Interstitial ordering on the simple cubic lattice, with V₁, V₂, V₃ and V₅

The infinite simple cubic lattice consists of the integer points (x, y, z), with metric R² = x² + y² + z². Each site has an occupation n = 0 or 1, and H = Σ V nᵢnⱼ, counting each pair once, with couplings labelled by symmetry class. The particles model guest atoms in the large cages of a perovskite framework, ignoring any lower symmetry of the host.

class | R² | example | pairs per site
1 | 1 | (0,0,0) to (1,0,0) | 3
2 | 2 | (0,0,0) to (1,1,0) | 6
3 | 3 | (0,0,0) to (1,1,1) | 4
5 | 5 | (0,0,0) to (2,1,0) | 12

Bound the least energy per site E₀ at each filling θ from 0 to 1/2, for (V₁, V₂, V₃, V₅) = (6, 3, 1, 1), (10, 5, 1, 1), (6, 1, −2, 1), (12, 3, −2, 2), (20, 8, 7, 9) and (4, −1, 1, −1).

With spatial averages θ = ⟨n⟩ and P = ⟨nᵢnⱼ⟩, the energy per site is E = 3V₁P₁ + 6V₂P₂ + 4V₃P₃ + 12V₅P₅. An inequality that holds in every state of a small cluster can be averaged over all the cluster's symmetry images. That makes it a linear constraint on these moments in any configuration, periodic or not. Below, a, b, c, … are the values on a cluster's sites, in order, and brackets give the classes of their pairs. Coexisting domains of two structures attain the chord between their points (θ, E). Kanamori's method proves a chord to be E₀ by writing E minus the chord as a sum of nonnegative terms.

For (6, 3, 1, 1), E = 18P₁ + 18P₂ + 4P₃ + 12P₅. A search of periodic cells suggests these structures, with moments (θ, P₁, P₂, P₃, P₅):
I: the empty lattice; (0, 0, 0, 0, 0); E = 0
II: particles only at (0,0,0), with periods (2,0,0), (0,2,0), (0,0,2) (8-site cell); (1/8, 0, 0, 0, 0); E = 0
III: particles only at (0,0,0), with periods (1,1,1), (1,−1,1), (−1,1,1) (4-site cell); (1/4, 0, 0, 1/4, 0); E = 1
IV: particles only at (0,0,0), (1,1,0), (1,0,1), with periods (2,0,0), (0,2,0), (0,0,2) (8-site cell); (3/8, 0, 1/4, 0, 0); E = 9/2
V: particles only where x + y + z ≡ 0 mod 2 (2-site cell); (1/2, 0, 1/2, 0, 0); E = 9

Chord I–II is exact, as E = 18P₁ + 18P₂ + 4P₃ + 12P₅ ≥ 0.
On the 8-site cluster a (−1,0,0), b (0,0,0), c (0,1,0), d (1,1,0), e (0,0,1), f (1,0,1), g (−1,1,1), k (0,1,1) [ab, bc, be, cd, ck, ef, ek, gk in class 1; ac, ae, ag, bd, bf, bk, ce, cg, df, dk, eg, fk in 2; ak, bg, cf, de in 3; ad, af, dg, fg in 5], the integer N = a+b+c+d+e+f+g+k has ⟨N⟩ = 8θ and ⟨N²⟩ = 8θ + 16P₁ + 24P₂ + 8P₃ + 8P₅, so (N−1)(N−2) ≥ 0 gives L₁ = 1 − 8θ + 8P₁ + 12P₂ + 4P₃ + 4P₅ ≥ 0.
Chord II–III is exact, as E − (8θ − 1) = L₁ + 10P₁ + 6P₂ + 8P₅ ≥ 0.
On the 4-site cluster a (−1,−1,0), b (0,0,0), c (1,0,0), d (0,1,0) [bc, bd in 1; ab, cd in 2; ac, ad in 5], N = a+b+c+d has ⟨N⟩ = 4θ and ⟨N²⟩ = 4θ + 4P₁ + 4P₂ + 4P₅, so (N−1)(N−2) ≥ 0 gives L₂ = 1 − 4θ + 2P₁ + 2P₂ + 2P₅ ≥ 0.
On the sites of L₁, N = a+b+c+d+e+f+g+k has ⟨N⟩ = 8θ and ⟨N²⟩ = 8θ + 16P₁ + 24P₂ + 8P₃ + 8P₅, so (N−2)(N−3) ≥ 0 gives L₃ = 3 − 16θ + 8P₁ + 12P₂ + 4P₃ + 4P₅ ≥ 0.
Chord III–IV is exact, as E − (28θ − 6) = 3L₂ + L₃ + 4P₁ + 2P₅ ≥ 0.
On the octahedron a (0,0,0), b (0,1,0), c (1,1,0), d (0,0,1), e (1,0,1), f (1,1,1) [ab, ad, bc, cf, de, ef in 1; ac, ae, bd, bf, ce, df in 2; af, be, cd in 3], N = a+b+c+d+e+f has ⟨N⟩ = 6θ and ⟨N²⟩ = 6θ + 12P₁ + 12P₂ + 6P₃, so (N−2)(N−3) ≥ 0 gives L₄ = 1 − 4θ + 2P₁ + 2P₂ + P₃ ≥ 0.
Chord IV–V is exact, as E − (36θ − 9) = 5L₂ + 4L₄ + 2P₅ ≥ 0.

So at chemical potential μ the ground state has θ = 1/8 for 0 < μ < 8, θ = 1/4 for 8 < μ < 28 and θ = 3/8 for 28 < μ < 36. A linear program at fixed θ also bounds E₀, starting from the range that the one-site moment leaves each term alone (Fréchet's inequalities). The table gives its bound at the θ of II, III, IV and V as larger clusters are admitted, and the worst gap there, relative to the 4 by which V beats a random arrangement with the same θ, which has E = 13.

θ | 1/8 | 1/4 | 3/8 | 1/2 | gap
each term alone (Fréchet) | 0 | 0 | 0 | 0 | 225%
plus L on ≤ 4 sites | 0 | 0 | 3 | 6 | 75%
plus L on ≤ 6 sites | 0 | 0 | 9/2 | 9 | 25%
plus L on ≤ 8 sites | 0 | 1 | 9/2 | 9 | 0

For (10, 5, 1, 1), E = 30P₁ + 30P₂ + 4P₃ + 12P₅. The candidates are:
I: θ = 0, E = 0
II: θ = 1/8, E = 0
III: θ = 1/4, E = 1
VI: particles only at (0,0,0), (1,0,0), (0,1,1), with periods (2,0,0), (0,2,0), (0,0,2) (8-site cell); (3/8, 1/12, 1/12, 1/4, 1/12); E = 7
VII: particles only where y + z ≡ 0 mod 2 (2-site cell); (1/2, 1/6, 1/6, 1/2, 1/6); E = 14

Chord I–II is exact, as E = 30P₁ + 30P₂ + 4P₃ + 12P₅ ≥ 0.
Chord II–III is exact, as E − (8θ − 1) = L₁ + 22P₁ + 18P₂ + 8P₅ ≥ 0.
On the regular tetrahedron a (0,0,0), b (1,1,0), c (1,0,1), d (0,1,1) [all pairs in class 2], N = a+b+c+d has ⟨N⟩ = 4θ and ⟨N²⟩ = 4θ + 12P₂, so (N−1)(N−2) ≥ 0 gives L₅ = 1 − 4θ + 6P₂ ≥ 0.
On the square a (0,0,0), b (1,0,0), c (0,1,0), d (1,1,0) [ab, ac, bd, cd in 1; ad, bc in 2], N = a+b+c+d has ⟨N⟩ = 4θ and ⟨N²⟩ = 4θ + 8P₁ + 4P₂, so (N−1)(N−2) ≥ 0 gives L₆ = 1 − 4θ + 4P₁ + 2P₂ ≥ 0.
Chord III–VI is exact, as E − (48θ − 11) = 4L₂ + L₃ + (1/2)L₅ + (7/2)L₆ ≥ 0.
On the cube a (0,0,0), b (1,0,0), c (0,1,0), d (1,1,0), e (0,0,1), f (1,0,1), g (0,1,1), k (1,1,1) [ab, ac, ae, bd, bf, cd, cg, dk, ef, eg, fk, gk in 1; ad, af, ag, bc, be, bk, ce, ck, df, dg, ek, fg in 2; ak, bg, cf, de in 3], N = a+b+c+d+e+f+g+k has ⟨N⟩ = 8θ and ⟨N²⟩ = 8θ + 24P₁ + 24P₂ + 8P₃, so (N−3)(N−4) ≥ 0 gives L₇ = 3 − 12θ + 6P₁ + 6P₂ + 2P₃ ≥ 0.
Chord VI–VII is exact, as E − (56θ − 14) = 6L₂ + (1/2)L₅ + (3/2)L₆ + 2L₇ ≥ 0.
So θ = 1/8 for 0 < μ < 8, θ = 1/4 for 8 < μ < 48 and θ = 3/8 for 48 < μ < 56. At θ = 1/2 the linear program's bound, with Fréchet's inequalities always kept, drops from 14 to 12 without L₂ and 40/3 without L₇. No other single L matters there.

For (6, 1, −2, 1), E = 18P₁ + 6P₂ − 8P₃ + 12P₅. The candidates are:
I: θ = 0, E = 0
III: θ = 1/4, E = −2
VII: θ = 1/2, E = 2

On (0,0,0), (1,1,1) [in class 3], L₈ = ⟨a(1−b)⟩ = θ − P₃ ≥ 0.
Chord I–III is exact, as E + 8θ = 8L₈ + 18P₁ + 6P₂ + 12P₅ ≥ 0.
On (0,0,0), (1,1,0), (0,0,1) [ac in 1; ab in 2; bc in 3], (a−b+c)(a−b+c−1) ≥ 0 gives L₉ = θ + P₁ − P₂ − P₃ ≥ 0.
Chord III–VII is exact, as E − (16θ − 6) = 6L₂ + 2L₈ + 6L₉ ≥ 0.
So θ = 1/4 for −8 < μ < 16. At θ = 1/2 the linear program's bound drops from 2 to 0 without L₂ and −1 without L₉. No other single L matters there.

For (12, 3, −2, 2), E = 36P₁ + 18P₂ − 8P₃ + 24P₅. The candidates are:
I: θ = 0, E = 0
III: θ = 1/4, E = −2
V: θ = 1/2, E = 9

Chord I–III is exact, as E + 8θ = 8L₈ + 36P₁ + 18P₂ + 24P₅ ≥ 0.
Chord III–V is exact, as E − (44θ − 13) = 12L₂ + L₆ + 8L₉ ≥ 0.
So θ = 1/4 for −8 < μ < 44. At θ = 1/2 the linear program's bound drops from 9 to 5 without L₂ and 5 without L₉. No other single L matters there.

For (20, 8, 7, 9), E = 60P₁ + 48P₂ + 28P₃ + 108P₅. The candidates are:
I: θ = 0, E = 0
II: θ = 1/8, E = 0
VIII: particles only at (0,0,0), with periods (1,0,1), (1,0,−1), (0,2,0) (4-site cell); (1/4, 0, 1/12, 0, 0); E = 4
IV: θ = 3/8, E = 12
V: θ = 1/2, E = 24

Chord I–II is exact, as E = 60P₁ + 48P₂ + 28P₃ + 108P₅ ≥ 0.
Chord II–VIII is exact, as E − (32θ − 4) = 4L₁ + 28P₁ + 12P₃ + 92P₅ ≥ 0.
Chord VIII–IV is exact, as E − (64θ − 12) = 4L₃ + 28P₁ + 12P₃ + 92P₅ ≥ 0.
Chord IV–V is exact, as E − (96θ − 24) = 8L₇ + 12P₁ + 12P₃ + 108P₅ ≥ 0.
So θ = 1/8 for 0 < μ < 32, θ = 1/4 for 32 < μ < 64 and θ = 3/8 for 64 < μ < 96.

For (4, −1, 1, −1), E = 12P₁ − 6P₂ + 4P₃ − 12P₅. The candidates are:
I: θ = 0, E = 0
IX: particles only where x + y − z ≡ 0 mod 3 (3-site cell); (1/3, 0, 1/6, 1/12, 1/6); E = −8/3
X: particles only where 2x + 3y − 2z ≡ 0, 1, 2 mod 6 (6-site cell); (1/2, 1/9, 1/3, 1/6, 5/18); E = −10/3

On (0,0,0), (1,0,0), (2,1,0) [ab in 1; bc in 2; ac in 5], (a+b−c)(a+b−c−1) ≥ 0 gives L₁₀ = θ + P₁ − P₂ − P₅ ≥ 0.
On a (0,0,0), b (1,0,0), c (0,1,0), d (2,1,0), e (1,2,0), f (0,0,1), g (2,0,1), k (1,1,1), l (2,1,1), m (0,2,1), o (1,2,1), p (1,0,2), r (0,1,2), s (1,1,2), add these lines, whose means follow the arrows:
  12a + 6k + 2(b + c + f + l + o + s) → 30θ
  2(ab + ac + af + dl + eo + gl + mo + ps + rs) → 18P₁
  2(de + gp + mr) − 2(lo + ls + os) − 3(dk + ek + gk + km + kp + kr) → −18P₂
  6ak + 2(bl + co + do + el + fs + gs + lp + ms + or) → 24P₃
  −2(bo + bs + cl + cs + ds + es + fl + fo + go + lm + lr + op) − 5(ad + ae + ag + am + ap + ar) → −54P₅
  3(dm + dp + eg + er + gr + mp) − 2(al + ao + as + bm + br + cg + cp + df + ef) → 0, in a further class 6, with R² = 6
Over 2¹⁴ states the least sum is 0, so L₁₁ = 5θ + 3P₁ − 3P₂ + 4P₃ − 9P₅ ≥ 0.
Chord I–IX is exact, as E + 8θ = 3L₁₀ + L₁₁ + 6P₁ ≥ 0.
On a (0,0,−1), b (1,0,−1), c (0,−1,0), d (1,−1,0), e (−1,0,0), f (0,0,0), g (1,0,0), k (2,0,0), l (0,1,0), m (1,1,0), o (0,0,1), p (1,0,1), add:
  5(e + k) + f + g − (a + b + c + d + l + m + o + p) → 4θ
  3(ef + gk) + ab + af + bg + cd + cf + dg + fl + fo + gm + gp + lm + op − 2fg → 16P₁
  ac + al + bd + bm + co + dp + lo + mp − (ae + ag + bf + bk + ce + cg + df + dk + el + eo + fm + fp + gl + go + km + kp) → −8P₂
  ad + am + bc + bl + cp + do + lp + mo → 8P₃
  −2(ak + be + ck + de + em + ep + kl + ko) → −16P₅
  ao + bp + cl + dm − 2(eg + fk) → 0, in a further class 4, with R² = 4
Over 2¹² states the least sum is −2, so L₁₂ = 1 + 2θ + 8P₁ − 4P₂ + 4P₃ − 8P₅ ≥ 0.
On a (1,0,−1), b (1,−1,0), c (0,0,0), d (1,0,0), e (2,0,0), f (0,1,0), g (1,1,0), k (2,1,0), l (0,0,1), m (1,0,1), o (2,0,1), p (0,1,1), r (1,1,1), s (2,1,1), add:
  a + b − 2(d + g + m + r) → −6θ
  3(fg + gk + lm + mo) + 2(ad + bd + cd + de + pr + rs) + cf + cl + ek + eo + fp + gr + ks + lp + mr + os → 34P₁
  2(cp + es + gm) + fl + ko − (ag + bm + cg + cm + df + dk + dl + do + eg + em + gp + gs + mp + ms) → −6P₂
  cr + dp + ds + er + fm + gl + go + km → 8P₃
  −(al + ao + ar + bf + bk + br) − 2(ck + co + ef + el + fs + kp + ls + op) → −22P₅
Over 2¹⁴ states the least sum is −6, so L₁₃ = 3 − 3θ + 17P₁ − 3P₂ + 4P₃ − 11P₅ ≥ 0.
Chord IX–X is exact, as E − (−4θ − 4/3) = (8/3)L₁₀ + (1/3)L₁₁ + (1/3)L₁₂ + (1/3)L₁₃ ≥ 0.
So θ = 1/3 for −8 < μ < −4. At θ = 1/2 the linear program's bound drops from −10/3 to −122/35 without L₁₀, −18/5 without L₁₁ and −24/7 without L₁₂. No other single L matters there.

The searches whose results were kept took 2 s.